A ground-state bootstrap for the compass chain in a field

Each cell n ∈ ℤ has two spins ½, with Pauli matrices (Xₙ, Yₙ, Zₙ) and (X′ₙ, Y′ₙ, Z′ₙ), and

H = Σₙ [−XₙX′ₙ − 0.75 Z′ₙZₙ₊₁ − 0.5 (Zₙ + Z′ₙ)].

Without a trial state, bound ⟨Z′ₙ⟩ and the energy per cell, e, in every translation-invariant ground state.

Bounds are rounded outwards (lower ones down, upper ones up). Widths and percentages come from the printed bounds.

A ground state is stationary and no local operator A can lower its energy, so ⟨[H, A]⟩ = 0 and ⟨A†[H, A]⟩ ≥ 0. For example,

[H, Xₙ] = 2i(−0.5Yₙ − 0.75Z′ₙ₋₁Yₙ),
[H, Zₙ] = 2i(YₙX′ₙ),
[H, X′ₙ] = 2i(−0.5Y′ₙ − 0.75Y′ₙZₙ₊₁),
[H, Z′ₙ] = 2i(XₙY′ₙ).

A semidefinite program over locally translation-invariant density matrices on four spins (ordered 1, 1′, 2, …) gives only ⟨Z′ₙ⟩ ≥ −1. Each line adds one equation, or the real part of one inequality, rescaled and with its strings translated to the origin. It was picked for its gain and brevity, from up to 12 violated ones tried at that step. Its value at the previous optimum and the program's new bound follow. Any last steps that gained almost nothing are left out.
- A = X′₁ + 2iY′₁ − 2X₁Z′₁: ⟨4Z₁ − 18Z′₁ − 36X₁X′₁ − 4Y₁Y′₁ − 27Z′₁Z₂ − 6X₁X′₁Z₂ − 6Z′₁Y₂Y′₂⟩ ≤ −40 (was 18.00), and now ⟨Z′ₙ⟩ ≥ −0.311.
- A = 2X′₁X₂ + iX′₁Y₂ + iY′₁X₂: ⟨2Z₁ + 2Z′₁ + X₁X′₁ − 2Z′₁Z₂⟩ ≥ 2 (was −1.71), and now ⟨Z′ₙ⟩ ≥ 0.194.
- A = X₁ + Z₁X′₁ + 2iZ₁Y′₁: ⟨14Z₁ − 10Z′₁ − 2X₁X′₁ + 2Y₁Y′₁ − 18Z′₁Z₂ + 3Y₁Y′₁Z₂ + 3Z′₁X₂X′₂⟩ ≤ −8 (was 2.61), and now ⟨Z′ₙ⟩ ≥ 0.458.
- A = X₁Y′₁: ⟨4Z′₁ − 2X₁X′₁ + 2Y₁Y′₁ − 3X₁X′₁Z₂ + 3Z′₁Y₂Y′₂⟩ = 0 (was −3.70), and now ⟨Z′ₙ⟩ ≥ 0.571.

Starting afresh from ⟨Z′ₙ⟩ ≤ 1:
- A = X₁Y′₁: ⟨4Z′₁ − 2X₁X′₁ + 2Y₁Y′₁ − 3X₁X′₁Z₂ + 3Z′₁Y₂Y′₂⟩ = 0 (was 4.00), and now ⟨Z′ₙ⟩ ≤ 0.927.
- A = 2Z₁ + 2X₁X′₁ + iX₁Y′₁: ⟨9Z₁ − 5Z′₁ − 6X₁X′₁ − 4Y₁Y′₁ − 4Z₁Z′₁ − 15Z′₁Z₂ − 6Y₁Y′₁Z₂ + 6Z′₁X₂X′₂ + 6Z′₁Z₂Z′₂⟩ ≤ −4 (was −3.78), and now ⟨Z′ₙ⟩ ≤ 0.923.

Starting afresh from e ≤ 1.361:
- A = 2Y₁ + iX₁Z′₁ + 2iZ₁X′₁: ⟨10Z₁ + 16Z′₁ + 36X₁X′₁ − 16Y₁Y′₁ − 16Z₁Z′₁ + 27Z′₁Z₂ + 12Z′₁Z′₂⟩ ≥ 32 (was −80.45), and now e ≤ −0.380.
- A = X₁ + 2iY₁ + X₁Z′₁: ⟨6Z₁ − 10Z′₁ + 10X₁X′₁ + 8Y₁Y′₁ + 2Z₁Z′₁ + 9Z′₁Z₂ − 6Z′₁Z′₂ + 3Z′₁Z₂Z′₂⟩ ≥ 4 (was −17.46), and now e ≤ −0.604.
- A = 2X′₁X₂ + iX′₁Y₂ + iY′₁X₂: ⟨2Z₁ + 2Z′₁ + X₁X′₁ − 2Z′₁Z₂⟩ ≥ 2 (was −1.70), and now e ≤ −0.670.

The state may be averaged over complex conjugation and over the Pauli strings that commute with H, which settles many equations. With the remaining ones that fit the window (for single strings A within it), and the inequalities of all A on k adjacent spins, the bounds are as follows. Widths are those of e, relative to the estimate |e| ≈ 1.94845 from the trial state below.

spins | k | equations | ⟨Z′ₙ⟩ | e | width / |e| | time
3 | 1 | 0 | −1 to 1 | −1.969 to 0.334 | 118% | 0.07 s
4 | 2 | 2 | 0.860 to 0.923 | −1.953 to −1.905 | 2.5% | 0.1 s
5 | 3 | 10 | 0.9160 to 0.9188 | −1.9486 to −1.9465 | 0.11% | 0.4 s
6 | 4 | 40 | 0.9169 to 0.9196 (unconverged) | −1.9491 to −1.9480 (unconverged) | 0.056% | 5 s
7 | 4 | 104 | 0.91835 to 0.91871 (unconverged) | −1.94854 to −1.94837 | 0.0087% | 12 s

A matrix-product state of bond dimension 8 has ⟨Z′ₙ⟩ = 0.9185 and proves e ≤ −1.94845. On seven spins:

conditions | ⟨Z′ₙ⟩
equations only | −0.626 to 0.9186
equations, k = 1 | −0.440 to 0.9186
equations, k = 2 | 0.885 to 0.9186
equations, k = 3 | 0.9175 to 0.9186
equations, k = 4 | 0.91835 to 0.91871 (unconverged)
e ≤ −1.94845 only | 0.9173 to 0.9196
equations, k = 4, e ≤ −1.94845 | 0.91834 to 0.91869 (unconverged)

Without a trial state, the best bounds are 0.91835 ≤ ⟨Z′ₙ⟩ ≤ 0.9186 and −1.94854 ≤ e ≤ −1.94837. They come from the first table's row for seven spins, except for the upper bound on ⟨Z′ₙ⟩, from the second table's row “equations only”. The programs' certificates are not printed.